Three strictly correlated electrons in a dot of 13 squares

In the continuous plane, the density ρ is constant on unit squares, listed with their lowest corners: A (3,0) 0.2, B (4,0) 0.3, C (2,1) 0.2, D (3,1) 0.2, E (4,1) 0.3, F (1,2) 0.1, G (2,2) 0.2, H (3,2) 0.3, J (0,3) 0.1, K (1,3) 0.2, L (2,3) 0.2, M (3,3) 0.3, P (4,3) 0.4. Pairs at distance d repel with w = 1/d. V is the least mean repulsion of any plan, a joint distribution of the 3 positions with density ρ.

Bounds on V are rounded outwards (lower ones down, upper ones up). Gaps come from the printed numbers.

With ∫rρ = (10, 7) and ∫r²ρ = 57.60, the mean d² of a pair is at most (57.60 − 149/3) ≈ 7.93, which would need a fixed centre of mass. As w is falling and convex in d², V ≥ 1.065.

A plan on cell centres becomes a continuous one, with the same distances, when all particles slide together across their cells. This one gives V ≤ 1.244:
probability | cells | d² | repulsion, rounded
0.2 | AGP | 5, 10, 5 | 0.4472 + 0.3162 + 0.4472 = 1.2106
0.1 | BHJ | 5, 25, 10 | 0.4472 + 0.2000 + 0.3162 = 0.9634
0.2 | BHK | 5, 18, 5 | 0.4472 + 0.2357 + 0.4472 = 1.1301
0.2 | CEM | 4, 5, 5 | 0.5000 + 0.4472 + 0.4472 = 1.3944
0.2 | DLP | 5, 5, 4 | 0.4472 + 0.4472 + 0.5000 = 1.3944
0.1 | EFM | 10, 5, 5 | 0.3162 + 0.4472 + 0.4472 = 1.2106

For a lower bound, take any plan and round each coordinate up or down at random, independently and without bias, to a mesh of spacing h. That adds a variance of h²/6 on average, so if w″ ≤ κ the repulsion rises by at most κh²/6 for each pair and axis, or κh² in all. Lowering 1/d to (3c² − d²)/(2c³) for d < c makes κ = 2/c³. Whatever the plan, each cell's weight goes equally to its corners, giving node occupations m. So for any potential u on the nodes, the rounded plan costs at least the mesh bound, Σmu + min(repulsion − Σu), minimized over all their configurations. For h = 1 and c = 2.6, with an optimal u rounded:
y = 0, x = 3, 4, 5: m = 0.05, 0.125, 0.075; u = 0.226, 0.211, 0.134
y = 1, x = 2, 3, 4, 5: m = 0.05, 0.15, 0.25, 0.15; u = 0.29, 0.426, 0.406, 0.282
y = 2, x = 1, 2, 3, 4, 5: m = 0.025, 0.125, 0.225, 0.2, 0.075; u = 0.194, 0.377, 0.546, 0.502, 0.348
y = 3, x = 0, 1, 2, 3, 4, 5: m = 0.025, 0.1, 0.175, 0.25, 0.25, 0.1; u = 0.057, 0.194, 0.388, 0.498, 0.473, 0.306
y = 4, x = 0, 1, 2, 3, 4, 5: m = 0.025, 0.075, 0.1, 0.125, 0.175, 0.1; u = 0, 0.126, 0.253, 0.346, 0.326, 0.191
Rounded down, Σmu is 1.0874 and the minimum is 0.0007, with particles at (4, 1), (0, 3) and (4, 3).

Finer meshes, with upper bounds from sliding plans across cells of side h (the best of which stands for V in gap/V), give
h | nodes | c | mesh bound | κh², rounded up | V ≥ | V ≤ | gap/V | time
1 | 24 | 2.6 | 1.088 | 0.114 | 0.974 | 1.244 | 23% | 0.03 s
1/2 | 73 | 2.3 | 1.149 | 0.042 | 1.107 | 1.208 | 8.5% | 0.1 s
1/3 | 148 | 2.2 | 1.163 | 0.021 | 1.142 | 1.198 | 4.7% | 0.5 s
1/4 | 249 | 2.1 | 1.173 | 0.014 | 1.159 | 1.195 | 3.0% | 2 s
1/6 | 529 | 2.1 | 1.1753 | 0.0060 | 1.1693 | 1.1928 | 2.0% | 18 s

Averages over the finest plan (uncertified):
one electron in | the others' centre | nearest neighbour
A, around (3.5, 0.5) | (3.3, 3.1) | 2.3
B, around (4.5, 0.5) | (3.0, 3.0) | 2.4
C, around (2.5, 1.5) | (4.0, 2.6) | 2.2
D, around (3.5, 1.5) | (3.1, 3.2) | 2.2
E, around (4.5, 1.5) | (2.5, 2.8) | 2.2
F, around (1.5, 2.5) | (4.0, 2.5) | 2.4
G, around (2.5, 2.5) | (4.2, 2.1) | 2.1
H, around (3.5, 2.5) | (3.0, 2.1) | 2.1
J, around (0.5, 3.5) | (3.8, 2.1) | 2.9
K, around (1.5, 3.5) | (3.9, 1.9) | 2.5
L, around (2.5, 3.5) | (3.9, 1.6) | 2.1
M, around (3.5, 3.5) | (3.3, 1.6) | 2.1
P, around (4.5, 3.5) | (3.0, 1.9) | 2.2